A Delsarte–Yudin test of the axes through a Reed–Solomon code of length 10 and dimension 3 over GF(9) as a ground state of 1/(r² + 1) on ℝP⁷⁹

N = 729 undirected axes in ℝ⁸⁰ act as classical particles. Two at an angle θ have the distance r = sin θ. The energy E sums 1/(r² + 1) over all 265356 pairs, and E₀ is its minimum. The candidate is the axes through the values of all polynomials of degree below 3 over GF(9) at 9 fixed points, followed by the coefficient of degree 2, with each symbol replaced by a vertex of a regular simplex in ℝ⁸ centred at 0 and the whole vector normalized.

Bounds are rounded outwards (lower ones down, upper ones up). Unlike other decimals, differences from a bound (also as percentages) use its printed value, and shares of the slack are rounded so that they add up.

Words that differ in w places have the inner product 1 − (9/80)w. Any 3 symbols determine a word, so inclusion–exclusion counts its partners as 360 at w = 8, 80 at w = 9, 288 at w = 10. For axes these inner products are squared.

With t = cos²θ, a pair has f(t) = 1/(2 − t). The zonal polynomials of ℝP⁷⁹ are P₁ = (80t − 1)/79, P₂ = (2296t² − 164t + 1)/2133, P₃ = (211904t³ − 36120t² + 1260t − 5)/177039, P₄ = (4177536t⁴ − 1271424t³ + 105952t² − 2408t + 7)/3009663, P₅ = (48705536t⁵ − 22830720t⁴ + 3400320t³ − 184800t² + 3080t − 7)/29093409, … Decimals are calculated from unrounded values, and then rounded.
t | partners n | f | P₁ | P₂ | P₃ | P₄ | P₅
1/6400 | 80 | 6400/12799 | −1/80 | 2339/5120000 | −2.7135×10⁻⁵ | 2.2017×10⁻⁶ | −2.2422×10⁻⁷
1/100 | 360 | 100/199 | −1/395 | −19/98750 | 2.3723×10⁻⁵ | −2.5632×10⁻⁶ | 2.9206×10⁻⁷
1/64 | 288 | 64/127 | 1/316 | −19/40448 | 1013/26857472 | −3.1096×10⁻⁶ | 2.6341×10⁻⁷
So E/N = ½ Σ n f = 183.020753. The candidate's structure factors S_k = 1 + Σ n P_k are S₁ = 0, S₂ = 0.83200, S₃ = 1.0172, S₄ = 0.99836, S₅ = 1.0002, so it's a 1-design. Any configuration's S_k are sums of squares, and for h = Σ c_k P_k,
2E/N = 729c₀ − h(1) + Σ n (f − h) + Σ_(k≥1) c_k S_k.
A bound needs h ≤ f and c₁, c₂, … ≥ 0.

Interpolating f at its own 1/6400, 1/6400, 1/100, 1/100, 1/64, 1/64 gives Newton coefficients 6400/12799, 0.250039067, 0.125647772, 0.0631395841, 0.0318183731, 0.0160344557, and h = 0.503183939 + 0.256098116 P₁ + 0.12685695 P₂ + 0.0611367371 P₃ + 0.0279230099 P₄ + 0.00957790463 P₅. It proves E₀/N ≥ 182.9181, and misses the candidate by (c₂S₂ + c₃S₃ + c₄S₄ + c₅S₅)/2 ≈ 0.103.

With S₁ = 0 the 728 partners have the mean t = 649/58240, so Jensen's inequality suggests a tangent nearby. At t = 1/90, f = 90/179 and f′ = 8100/32041, so the tangent is h = 64485/128164 + (31995/128164) P₁. The slack f − h = (8100/32041)(t − 1/90)²/(2 − t) is nonnegative on [0, 1). Hence E₀/N ≥ (729c₀ − h(1))/2 = (729 × 64485/128164 − 24120/32041)/2, and
183.01974 ≤ E₀/N ≤ 183.02076.

These bounds differ by 0.00102, which is 0.74% of the 0.138 saved over random positions. Of the slack, 60.1% comes from t = 1/6400, 2.8% from t = 1/100 and 37.1% from t = 1/64.